Closing an energy window from both sides: 9 electrons in 7 orbitals of AsS at 2.03 Å

AsS, with its nuclei 2.03 Å apart along z. We keep 9 electrons in 7 localized ROHF/def2-SVP orbitals of the doublet, and freeze the other 40. Filled in the mean field: 1 = s(As), 2 = πy(As–S), 3 = πx(As–S), 4 = σ(As–S). Half filled: 5 = πx*(As–S). Empty: 6 = πy*(As–S), 7 = σ*(As–S).

H = Σ h_pq E_pq + ½ Σ (pq|rs)(E_pq E_rs − δ_qr E_ps), where E_pq = a_p†a_q + b_p†b_q, and a and b annihilate up and down electrons. Our bounds are for this finite model, defined by these rounded integrals, with h_pq = h_qp, (pq|rs) = (qp|rs) = (rs|pq) and all others zero. Repulsion integrals under 8 were replaced by their mean field. All energies are in millihartree.
h11 = −3029, h22 = −2973, h33 = −2977, h44 = −3736, h55 = −2655, h66 = −2707, h77 = −2740, h14 = −235, h17 = −251, h26 = 60, h35 = 1, h47 = 86
(11|11) = 476, (11|22) = 259, (11|33) = 238, (11|44) = 306, (11|55) = 363, (11|66) = 338, (11|77) = 323, (22|22) = 374, (22|33) = 350, (22|44) = 397, (22|55) = 277, (22|66) = 319, (22|77) = 338, (33|33) = 404, (33|44) = 400, (33|55) = 287, (33|66) = 293, (33|77) = 340, (44|44) = 568, (44|55) = 322, (44|66) = 339, (44|77) = 427, (55|55) = 344, (55|66) = 303, (55|77) = 310, (66|66) = 335, (66|77) = 319, (77|77) = 374
(12|12) = 18, (13|13) = 11, (14|14) = 14, (15|15) = 71, (16|16) = 59, (17|17) = 43, (23|23) = 18, (24|24) = 45, (25|25) = 8, (26|26) = 88, (27|27) = 18, (34|34) = 42, (35|35) = 63, (36|36) = 9, (37|37) = 17, (45|45) = 9, (46|46) = 10, (47|47) = 86, (56|56) = 16, (57|57) = 17, (67|67) = 19
(11|17) = −27, (11|26) = 83, (11|35) = 72, (11|47) = 70, (22|14) = 15, (22|17) = 41, (22|26) = −51, (22|35) = −33, (22|47) = −42, (33|14) = 12, (33|17) = 42, (33|26) = −61, (33|35) = −60, (33|47) = −59, (44|14) = 30, (44|17) = 63, (44|26) = −26, (44|35) = −15, (44|47) = −40, (55|14) = 10, (55|17) = 12, (55|26) = 30, (55|35) = 37, (55|47) = 28, (66|14) = 11, (66|17) = 19, (66|26) = 15, (66|35) = 10, (66|47) = 8, (77|14) = 14, (77|17) = 30, (77|26) = −12, (77|47) = −18
(12|16) = 32, (12|24) = 10, (12|27) = 8, (13|15) = 27, (14|17) = 21, (14|47) = 12, (15|34) = 18, (15|57) = 11, (16|24) = 19, (16|27) = 8, (16|67) = 12, (17|26) = −10, (17|35) = −8, (17|47) = −8, (23|56) = 10, (24|67) = 24, (25|36) = 8, (26|35) = 58, (26|47) = 66, (27|46) = 13, (34|37) = −11, (34|57) = 19, (35|47) = 55, (37|45) = 10

We want a narrow window on the energy E of the lowest doublet. Is the lower bound or the trial state more at fault? The variational 2-RDM (two-electron reduced density matrix) lower bound, or bootstrap, is a semidefinite program. Its unknowns are the one- and two-body moments (expectation values), and it minimizes ⟨H⟩ under conditions that the true state meets. The moments that it finds, the minimizer, need not be those of any state. They can be taken real, and averaged over spin rotations and the changes of orbitals' signs that leave H unchanged. For an open shell, averaging over rotations makes the program smaller but the bound weaker. We start with the sum rules ⟨N⟩ = 9, ⟨E_pq N⟩ = 9⟨E_pq⟩ and ⟨S²⟩ = ¾, and with ⟨O†O⟩ ≥ 0 for every O that removes two electrons (the P condition), adds two (Q) or moves one (G). At each step we try further conditions, going on to larger ones, up to a limit, if none gains much. We shortlist them by their results, and from that list keep the cheapest that gains at least nine tenths as much as the best. We then try some larger trial states, and take the smallest that would gain more than that condition did. As if full CI were out of reach, we allow at most 416 coefficients.

For orbital 1, say, n1 = E11, m1 = 2 − n1, q1 = n1 − 1, S1 is its spin, and z1, s1 and d1 project on zero, single and double occupation. A configuration lists the number of electrons in each orbital. The upper bound comes from a cheap configuration-interaction (CI) trial state, here CI in the configurations 2222100, 2022120, 2121111, 2112210, 2211201, 2220102, 0222120 and 0222102, at −16457.137. Its main configurations, with their weights rounded down, are 2222100 94.8%, 2022120 2.5%, 2112210 0.92%, 2121111 0.73%, 0222120 0.32%, 2211201 0.26%. We start from the minimizer's likeliest configuration, and add others, now and later, in order of their gains in perturbation theory. Numbers are computed in floating point unless they are called proved. Proved bounds are rounded outwards. Unproved energies and gains can be off by 1 in their last digit, as we round them so that they add up. Working uses the printed numbers, an expectation value given without working uses the unrounded moments, and a 0 may be a small number rounded.

Step 1. P, Q and G give −16478.269, which leaves a gap of 21.132. We show a few of the moments, rounded, in units of 10⁻⁴. We mostly pick ones that differ a lot from the trial state's, or that a test below depends on.
moment | meaning | trial state | minimizer
d7 | σ*(As–S) doubly occupied | 33 | 140
n6 | electrons in πy*(As–S) | 745 | 3931
s5 | πx*(As–S) singly occupied | 9881 | 7408
m2n6 | holes in πy(As–S) times electrons in πy*(As–S) | 1195 | 1738
S6·S7 | spin correlation of πy*(As–S) and σ*(As–S) | −30 | −105
E53 | an electron from πx(As–S) to πx*(As–S) | 0 | 1334
E62E53 | electrons from πy(As–S) to πy*(As–S) and from πx(As–S) to πx*(As–S) | −1267 | −2143
Against the trial state, the minimizer changes the terms of H that move no electrons by +41.49. Among the others, it saves most on moving an electron from πx(As–S) to πx*(As–S) (−15.07), then two electrons from πy(As–S) and πx(As–S) to πx*(As–S) and πy*(As–S) (−10.05), then an electron from πy(As–S) to πy*(As–S) (−7.75).

Erdahl's T1 condition is ⟨O†O + OO†⟩ ≥ 0 for any sum O of products of three annihilators. The three-body terms cancel. T2 is like T1, but for products of a creator followed by two annihilators. The negative eigenvalues of the whole T1 matrix, over spin orbitals, add up to −2846 in those units, with most weight on products of the orbitals 256 (16%), 356 (14%), 355 (9%) and 266 (8%). Those of T2 add up to −10391, led by 2†26 (4%), 3†35 (4%), 6†47 (3%) and 2†25 (3%).

To find the numbered tests, we scan thousands of simple inequalities at the minimizer, and pick a few that it breaks, favouring short ones with a large estimated gain.

(1) The spin of σ*(As–S) can't pair fully with σ(As–S) and πy*(As–S) at once. They have spin j ≤ 1, and its product with a spin ½ is at least −(j + 1)/2. So S7·(S4 + S6) ≥ −s7.
⟨s7 + S4·S7 + S6·S7⟩ = 82 + (−59) + (−105) = −82, which is impossible. The trial state gives 9.5.

(2) An odd number of electrons in πy(As–S), σ(As–S) and πy*(As–S) leaves a net spin. With Y = m2 − m4 − n6 + 1 and T = S2 + S4 + S6 + 2 S7, Y + 2Tz is odd, so its square is at least 1, and averaging over rotations gives 3Y² + 4T² ≥ 3.
⟨Y²⟩ = ⟨1 + 3 m2 − m4 − n6 + 2 z2 + 2 z4 + 2 d6 − 2 m2m4 − 2 m2n6 + 2 m4n6⟩ = 10000 + 3(984) − 258 − 3931 + 2(321) + 2(55) + 2(524) − 2(115) − 2(1738) + 2(175) = 7207
⟨T²⟩ = ⟨¾ s2 + ¾ s4 + ¾ s6 + 3 s7 + 2 S2·S4 + 2 S2·S6 + 4 S2·S7 + 2 S4·S6 + 4 S4·S7 + 4 S6·S7⟩ = ¾(342) + ¾(148) + ¾(2883) + 3(82) + 2(−67) + 2(−172) + 4(17) + 2(6) + 4(−59) + 4(−105) ≈ 1722
⟨3Y² + 4T² − 3⟩ = 3(7207) + 4(1722) − 30000 = −1491, which is impossible. The trial state gives 101.

T2′ extends T2 by letting each of its two squares add its own single annihilators, on any of the same orbitals, to O. Braces limit O to some orbitals. Three sets in braces give the orbitals for each of O's three factors. Doublet or quartet limits O to that spin. We can ask that a few orbitals have a positive reduced density matrix, with only the electron numbers and spins that the other orbitals can complete. Its higher moments are new unknowns, shared with any other condition on those orbitals.
A condition's cost is its number of Lagrange multipliers: one for an equation or inequality, and r(r + 1)/2 for each spin block with r rows, which makes 3724 for P, Q and G. Its least eigenvalue is that of its matrix at the current minimizer, in the moments' units, with a row for each distinct product of operators. Its gain is the rise in the bound when we add it and solve again. A density matrix has a row for each allowed state. Higher moments are chosen to make the least eigenvalue as large as possible, even where kept conditions share them.
To search for good orbitals for a type of condition, we estimate the gains of many choices, solve with up to three of the most promising, and list the best. Other candidates may just take the orbitals of a numbered test. In all we solve with 13 conditions, and list 7.
condition | cost | least eigenvalue | gain
(2) alone | 1 | – | 0.195
density matrix of {4,6,7} | 104 | −3.0 | 0.469
(1) for every choice of orbitals | 105 | – | 0.222
T1 on {2,3,5,6} | 220 | −278 | 0.824
quartet T1 | 630 | −22 | 0.298
T2′ on {2,3,5}†{3,5,6}{3,5,6} | 675 | −137 | 0.605
T2 on {1,4,7}†{5,6}{2,3,5,6} | 786 | −117 | 0.795
We keep T1 on {2,3,5,6}, and the gap falls to 20.308.

We can also lower the upper bound. The trial state has 14 coefficients, one for each spin-adapted configuration, and we try some with more.
trial state | coefficients | fall in energy
the same CI with 2122110 and 2012220 added | 17 | 3.226
the same CI with 2122110, 2012220, 2212200 and 1122111 added | 23 | 5.168
CISD (up to two electrons moved from 2222100) | 141 | 6.370
multireference CISD (up to two electrons moved from 2222100 or 2022120) | 221 | 9.007
We move to the same CI with 2122110 and 2012220 added, at −16460.363, and the gap falls to 17.082.

Step 2.
moment | meaning | trial state | minimizer
d7 | σ*(As–S) doubly occupied | 32 | 139
n6 | electrons in πy*(As–S) | 991 | 4049
s5 | πx*(As–S) singly occupied | 9827 | 7199
S2·S5 | spin correlation of πy(As–S) and πx*(As–S) | −10 | 177
E53 | an electron from πx(As–S) to πx*(As–S) | −164 | 1365

The negative eigenvalues of T1 add up to −809, led by 247 (13%), 347 (10%), 266 (10%) and 147 (6%). Those of T2 add up to −8387, led by 6†47 (4%), 2†25 (4%), 3†36 (3%) and 7†67 (3%).

(3) The spin of πx*(As–S) can couple to πy(As–S) only while that holds one electron, and S2·S5 is −¾ in a singlet and ¼ in a triplet. So S2·S5 ≤ ¼ s2.
⟨¼ s2 − S2·S5⟩ = ¼(307) − 177 ≈ −100, which is impossible. The trial state gives 76. Mixing in 100/176 ≈ 57% of the trial state would repair it, so alone it can close at most that much of the gap.

(4) While σ*(As–S) holds one electron, the other orbitals have spin 0 or 1, to make ½ in all. Then S7·S = ½(S² + S7² − (S − S7)²) is ¾ or −¼. So S7·S ≥ −¼ s7.
⟨S7·S⟩ = ⟨¾ s7 + S1·S7 + S2·S7 + S3·S7 + S4·S7 + S5·S7 + S6·S7⟩ = ¾(79) + (−8) + 25 + 28 + (−62) + (−63) + (−97) ≈ −118
⟨¼ s7 + S7·S⟩ = ¼(79) + (−118) ≈ −98, which is impossible. The trial state gives 29.4. So alone it can close at most 98/127.4 ≈ 77% of the gap.

We solve with 14 conditions, and list 9.
condition | cost | least eigenvalue | gain
(4) alone | 1 | – | 0.251
(3) alone | 1 | – | 0.164
(4) for every choice of orbitals | 7 | – | 0.264
density matrix of {2,5} | 15 | −50 | 0.164
T1 on {1,2,4,7} | 220 | −27 | 0.152
T2′ on {1,4,7} | 606 | −20 | 0.324
quartet T1 | 630 | −22 | 0.230
T2 on {1,4,7}†{5,6}{2,3,5,6} | 786 | −36 | 0.231
density matrix of {2,3,5,6} | 847 | −5.9 | 2.521
We keep the density matrix of {2,3,5,6}, and the gap falls to 14.561.

trial state | coefficients | fall in energy
CI with a fixed number of electrons in each group of orbitals (2 in {1}, 2 in {2,6}, 3 in {3,5}, 2 in {4,7}) | 34 | −1.072
CISD (up to two electrons moved from 2222100) | 141 | 3.144
multireference CISD (up to two electrons moved from 2222100 or 2022120) | 221 | 5.781
CISDT (up to three electrons moved from 2222100) | 345 | 5.614
We move to CISD (up to two electrons moved from 2222100), at −16463.507, and the gap falls to 11.417.

Step 3.
moment | meaning | trial state | minimizer
d7 | σ*(As–S) doubly occupied | 42 | 124
n6 | electrons in πy*(As–S) | 892 | 2223
s5 | πx*(As–S) singly occupied | 9778 | 8784
S6·S7 | spin correlation of πy*(As–S) and σ*(As–S) | −30 | −88
E62E53 | electrons from πy(As–S) to πy*(As–S) and from πx(As–S) to πx*(As–S) | −1470 | −1909
Against the trial state, the minimizer changes the terms of H that move no electrons by +22.14. Among the others, it saves most on moving two electrons from πy(As–S) and πx(As–S) to πx*(As–S) and πy*(As–S) (−5.21), then an electron from πx(As–S) to πx*(As–S) (−4.42), then a pair from σ(As–S) to σ*(As–S) (−3.80).

The negative eigenvalues of T1 add up to −629, led by 266 (15%), 247 (14%), 347 (13%) and 147 (11%). Those of T2 add up to −5404, led by 6†47 (5%), 7†67 (4%), 7†47 (4%) and 6†17 (4%).

(5) W = 3 S4·S7 + S6·S7 vanishes unless σ*(As–S) has an unpaired electron. If only orbital 4 has one too, W ≥ −9/4, and if only 6 has, W ≥ −¾. If both have, W is 1 in the quartet and −1 ± ½√7 in the doublets. So, rounding down, W ≥ −(19/8) s7.
⟨(19/8) s7 + 3 S4·S7 + S6·S7⟩ = (19/8)(96) + 3(−72) + (−88) = −76, which is impossible. The trial state gives 94. So alone it can close at most 76/170 ≈ 45% of the gap.

(6) The spin of σ*(As–S) can't pair fully with σ(As–S), πx*(As–S) and πy*(As–S) at once. They have spin j ≤ 3/2. So S7·(S4 + S5 + S6) ≥ −(5/4) s7.
⟨(5/4) s7 + S4·S7 + S5·S7 + S6·S7⟩ = (5/4)(96) + (−72) + (−46) + (−88) = −86, which is impossible. The trial state gives 79. So alone it can close at most 86/165 ≈ 52% of the gap.

We solve with 21 conditions, and list 9. From a long list like this one we also drop some at random, but never the best of all.
condition | cost | least eigenvalue | gain
(5) alone | 1 | – | 0.117
(6) alone | 1 | – | 0.216
T2′ on {1,4,7} | 606 | −21 | 0.381
density matrix of {1,4,5,7} | 847 | −1.8 | 1.727
T1 on {1,2,4,6,7} | 875 | −40 | 0.436
T2 on {1,2,6,7}†{1,7}{1,4,6} | 1200 | −49 | 1.123
density matrices of {1,4,5,7} and {1,4,6,7} | 1694 | −1.8 | 2.479
T1 on {1,2,3,4,6,7} | 2695 | −42 | 0.642
T2′ on {1,2,4,6,7}†{6,7}{1,4,6,7} | 2810 | −51 | 1.260
We keep the density matrices of {1,4,5,7} and {1,4,6,7}, and the gap falls to 8.938.

trial state | coefficients | fall in energy
the same CI with 2012220, 2011221 and 2021121 added | 146 | 1.906
multireference CISD (up to two electrons moved from 2222100, 2022120 or 2112210) | 312 | 3.525
CISDT (up to three electrons moved from 2222100) | 345 | 2.470
CI with at most three singly occupied orbitals | 385 | −5.427
We move to multireference CISD (up to two electrons moved from 2222100, 2022120 or 2112210), at −16467.032, and the gap falls to 5.413.

Step 4.
moment | meaning | trial state | minimizer
n6 | electrons in πy*(As–S) | 1055 | 1991
q5 | excess electrons in πx*(As–S) | 294 | −416
s5 | πx*(As–S) singly occupied | 9704 | 8927
E53 | an electron from πx(As–S) to πx*(As–S) | 632 | 855
E53E74 | electrons from πx(As–S) to πx*(As–S) and from σ(As–S) to σ*(As–S) | −843 | −1096

The negative eigenvalues of T1 add up to −169, led by 266 (33%), 477 (19%), 267 (8%) and 466 (8%). Those of T2 add up to −2018, led by 1†23 (5%), 1†17 (3%), 7†67 (3%) and 6†27 (3%).

We solve with 15 conditions, and list 9.
condition | cost | least eigenvalue | gain
density matrix of {1,4,5,7} | 847 | 0 | 0.000
density matrix of {2,4,6,7} | 847 | −0.51 | 0.794
T2′ on {1,2,6,7} | 2928 | −13 | 0.064
T2′ on {1,2,4,7}†{1,2,6,7}{1,2,6,7} | 3075 | −21 | 0.177
T2 on {1,2,4,7}†{1,4,7}{2,4,6,7} | 3906 | −19 | 0.378
T2 on {1,2,4,7}†{1,2,6,7}{1,2,4,6,7} | 5476 | −26 | 0.480
all of T1 | 6958 | −40 | 0.360
T2′ on {1,2,4,6,7} | 10455 | −38 | 0.723
T2 on {1,2,4,5,6,7}†{1,4,7}{1,2,3,4,5,6,7} | 23796 | −27 | 1.047
The last addition has cut the gain of the density matrix of {1,4,5,7} from 1.727 to 0.000. We keep T2 on {1,2,4,5,6,7}†{1,4,7}{1,2,3,4,5,6,7}, and the gap falls to 4.366.

trial state | coefficients | fall in energy
the same CI with 2010222, 0122112 and 0221121 added | 317 | 0.237
the same CI with 2010222, 0122112, 0221121, 0212202, 0211221, 0220122, 1011222 and 1121112 added | 328 | 0.354
The condition gained more, so the trial state stays.

Step 5.
moment | meaning | trial state | minimizer
n6 | electrons in πy*(As–S) | 1055 | 2092
q5 | excess electrons in πx*(As–S) | 294 | −527
s5 | πx*(As–S) singly occupied | 9704 | 8788
E53 | an electron from πx(As–S) to πx*(As–S) | 632 | 880
E73E54 | electrons from πx(As–S) to σ*(As–S) and from σ(As–S) to πx*(As–S) | 219 | −45
Against the trial state, the minimizer changes the terms of H that move no electrons by +10.46. Among the others, it saves most on moving two electrons from πx(As–S) and σ(As–S) to πx*(As–S) and σ*(As–S) (−2.72), then an electron from πx(As–S) to πx*(As–S) (−2.61), then two electrons from πy(As–S) and πx(As–S) to πx*(As–S) and πy*(As–S) (−2.14).

The negative eigenvalues of T1 add up to −109, led by 266 (36%), 477 (32%), 357 (11%) and 467 (5%). Those of T2 add up to −676, led by 1†23 (8%), 3†47 (6%), 4†47 (5%) and 6†27 (4%).

We solve with 6 conditions, and list 5.
condition | cost | least eigenvalue | gain
density matrix of {2,4,6,7} | 847 | −0.25 | 0.370
density matrix of {3,4,5,7} | 847 | −0.76 | 0.325
all of T1 | 6958 | −27 | 0.321
T2′ on {1,3,4,5,7} | 10455 | −32 | 0.187
T2 on {1,2,4,5,6,7}†{1,2,4,7}{1,2,3,4,5,6,7} | 34806 | −6.3 | 0.151
We keep the density matrix of {2,4,6,7}, and the gap falls to 3.996.

trial state | coefficients | fall in energy
the same CI with 2010222, 0122112 and 0221121 added | 317 | 0.237
the same CI with 2010222, 0122112, 0221121, 0212202, 0211221, 0220122, 1011222 and 1121112 added | 328 | 0.354
The condition gained more, so the trial state stays.

Step 6.
moment | meaning | trial state | minimizer
n6 | electrons in πy*(As–S) | 1055 | 2063
q5 | excess electrons in πx*(As–S) | 294 | −500
s5 | πx*(As–S) singly occupied | 9704 | 8826
E53 | an electron from πx(As–S) to πx*(As–S) | 632 | 868
E73E54 | electrons from πx(As–S) to σ*(As–S) and from σ(As–S) to πx*(As–S) | 219 | −35

The negative eigenvalues of T1 add up to −93, led by 477 (33%), 266 (32%), 357 (11%) and 467 (6%). Those of T2 add up to −562, led by 1†23 (9%), 3†47 (5%), 4†47 (5%) and 5†47 (5%).

We solve with 5 conditions, and list 4.
condition | cost | least eigenvalue | gain
density matrix of {3,4,5,7} | 847 | −0.72 | 0.293
all of T1 | 6958 | −24 | 0.275
T2′ on {1,3,4,5,7} | 10455 | −30 | 0.190
T2 on {1,2,3,4,5,6}†{1,2,3,4,7}{1,2,4,5,6,7} | 42240 | −25 | 0.572
We keep T2 on {1,2,3,4,5,6}†{1,2,3,4,7}{1,2,4,5,6,7}, and the gap falls to 3.424.

trial state | coefficients | fall in energy
the same CI with 2010222, 0122112 and 0221121 added | 317 | 0.237
the same CI with 2010222, 0122112, 0221121, 0212202, 0211221, 0220122, 1011222 and 1121112 added | 328 | 0.354
The condition gained more, so the trial state stays.

We stop here, as the conditions have grown too costly.

These six additions cost 69644. Leaving out each addition in turn would lose 0.000, 1.307, 0.198, 0.111, 0.224 and 0.572. So T1 on {2,3,5,6} could now be dropped. For comparison, with the last trial state, P, Q and G would leave 8.904 with all of T1 at a cost of 6958, or 1.099 with all of T2′ at a cost of 74781.

For the member of the multiplet with Sz = S, which S₊ annihilates, instead of the average over rotations, P, Q and G alone would cost 10675 and leave an energy gap of 5.894.

For the conditions that we kept, the Lagrange multipliers write H as a constant plus terms with nonnegative expectation values (a sum-of-squares certificate, too long to print). Rounding them and the trial state, checking in exact arithmetic and rounding the result outwards proves −16470.457 ≤ E ≤ −16467.032.
Evaluating the certificate in the trial state shows where the remaining gap is, rounded so as to add up: 0.093 in P, 0.452 in Q, 0.976 in G, 0.409 in the density matrix of {2,3,5,6}, 0.155 in the density matrices of {1,4,5,7} and {1,4,6,7}, 0.222 in T2 on {1,2,4,5,6,7}†{1,4,7}{1,2,3,4,5,6,7}, 0.175 in the density matrix of {2,4,6,7} and 0.942 in T2 on {1,2,3,4,5,6}†{1,2,3,4,7}{1,2,4,5,6,7}. The other condition has under 0.001. Full CI, which is affordable here, gives −16467.426, so 0.394 of the gap is the trial state's own error.